Sum-rule bounds on the Van Vleck susceptibility of the methyl anion

The methyl anion, CH₃⁻, has three equal bonds from C, spaced evenly about the z axis at the polar angle ∠HCz, one of them in the yz plane. It has C–H = 1.14 Å and ∠HCz = 62°. Ĥ is the Coulomb Hamiltonian of 8 electrons (2 more are frozen) in 8 orbitals: 2a₁² 1e⁴ 3a₁² of Hartree–Fock (RHF) in aug-cc-pVDZ, and the 4 virtual combinations spanning their coupled response to a magnetic field along x. Its rounded integrals define a finite-basis problem, not the continuum one. Energies are in Eh, with totals counted from E(RHF) = −39.508 Eh. The Fock levels are 2a₁ −0.615 (54% on C), 1e −0.234 (54% on H), 3a₁ −0.046 (94% on C), v₁ 0.360, v₂ 0.624, v₃ 0.778 and v₄ 1.080. Percentages are uncertified weights of orbitals on sets of like atoms and, below, of vectors in excitations i → a of the RHF determinant (only the largest are listed).

ψ is the lowest of 924 ¹A′ states (in Cs). An excited state n, at ω above it, has strength s = |⟨n|L_x|ψ⟩|², with the electrons' angular momentum taken about the centre of nuclear charge. Bound ξ_xx = ½Σs/ω in atomic units, from the sums m_k = Σsωᵏ, which are expectation values in ψ, and a sharp floor under ω. Bounds are rounded outwards. Widths are taken from the printed bounds; other table entries, intermediate steps and diagnostics use unrounded values.

L_x takes ψ into 923 excited ¹A′ states, as 32% 1e → v₂, 17% 3a₁ → v₁ and 16% 2a₁ → v₄. The lowest (98% 3a₁ → v₁) has ω ≥ Δ = 0.207. Both ψ and Δ come from an untimed diagonalization, and are then verified. The sums are m₀ = 1.49425, m₁ = 1.01769, m₂ = 0.870020 and m₃ = 0.873591. Putting every ω at Δ gives Unsöld's ξ_xx ≤ ½m₀/Δ = 0.74712/0.207 ≈ 3.61. The mean is a₁ = m₁/m₀ = 0.68107, so by convexity ξ_xx ≥ 0.74712/0.68107 ≈ 1.09. With the variance b₁² = m₂/m₀ − a₁² ≈ 0.11838, the worst case is a 2×2 matrix with elements a₁, b₁ and a* that has one level at Δ. That needs a* = 0.207 + 0.11838/(0.68107 − 0.207) ≈ 0.4567, so ξ_xx ≤ 0.74712/(0.68107 − 0.11838/0.4567) ≈ 1.78. From m₃ the true element is a₂ ≈ 0.9077, and 0.74712/(0.68107 − 0.11838/0.9077) ≈ 1.35 is a lower bound again. In general the sums through m_2k fix k Lanczos steps, and ξ_xx = ½m₀/(a₁ − b₁²/(a₂ − b₂²/…)). As the derivatives of 1/ω alternate in sign, this is too low when cut off after a_k (Gauss), and too high when closed by the a* that puts a pole at Δ (Radau):
k | a_k | b_k | a* | ξ_xx ≥ | ≤ | width/middle
1 | 0.6811 | 0.3441 | 0.4567 | 1.09 | 1.78 | 48%
2 | 0.9077 | 0.4991 | 0.7594 | 1.35 | 1.57 | 15%
3 | 1.142 | 0.7294 | 1.598 | 1.466 | 1.545 | 5.2%
4 | 1.905 | 0.6259 | 1.483 | 1.525 | 1.542 | 1.1%
5 | 2.067 | 0.9281 | 1.684 | 1.5359 | 1.5404 | 0.29%
6 | 2.340 | 1.021 | 1.798 | 1.5387 | 1.5401 | 0.091%
7 | 2.689 | 1.222 | 1.883 | 1.53951 | 1.53997 | 0.030%

The 7 steps take 5 ms. At k = 2, Gauss puts the rounded strengths 0.981 at 0.432 and 0.513 at 1.157, and Radau 0.336 at 0.207, 0.981 at 0.707 and 0.178 at 1.434. The uncertified spectrum's main lines are 0.298 at 0.207 (98% 3a₁ → v₁), 0.546 at 0.600 (96% 1e → v₂) and 0.238 at 0.732 (94% 1e → v₃). Radau's pole at Δ gives 52% of its bound, and the real level 47% of ξ_xx. The upper side has 13% of the unrounded slack.

For comparison, coupled Hartree–Fock with all electrons and all of aug-cc-pVDZ gives ξ_xx = 1.61 (uncertified). Adding the diamagnetic term −¼⟨Σ(y² + z²)⟩ = −7.68276 of all electrons to the last row puts the magnetizability along x, in this space and about this origin, in [−6.144, −6.142].

Changing C–H from 1.14 Å, with new orbitals:
C–H | Δ | m₀ | a₁ | b₁ | ξ_xx at k = 1 | at k = 7
1.00 Å | 0.146 | 1.219 | 0.7375 | 0.417 | [0.826, 1.781] | [1.3986, 1.4000]
1.30 Å | 0.261 | 1.947 | 0.6041 | 0.324 | [1.61, 2.33] | [2.10496, 2.10533]
1.50 Å | 0.243 | 2.670 | 0.5068 | 0.290 | [2.63, 3.75] | [3.42693, 3.42788]
1.80 Å | 0.188 | 3.673 | 0.4222 | 0.233 | [4.35, 6.28] | [5.8157, 5.8191]

So ξ_xx rises at each step from 1.00 Å to 1.80 Å.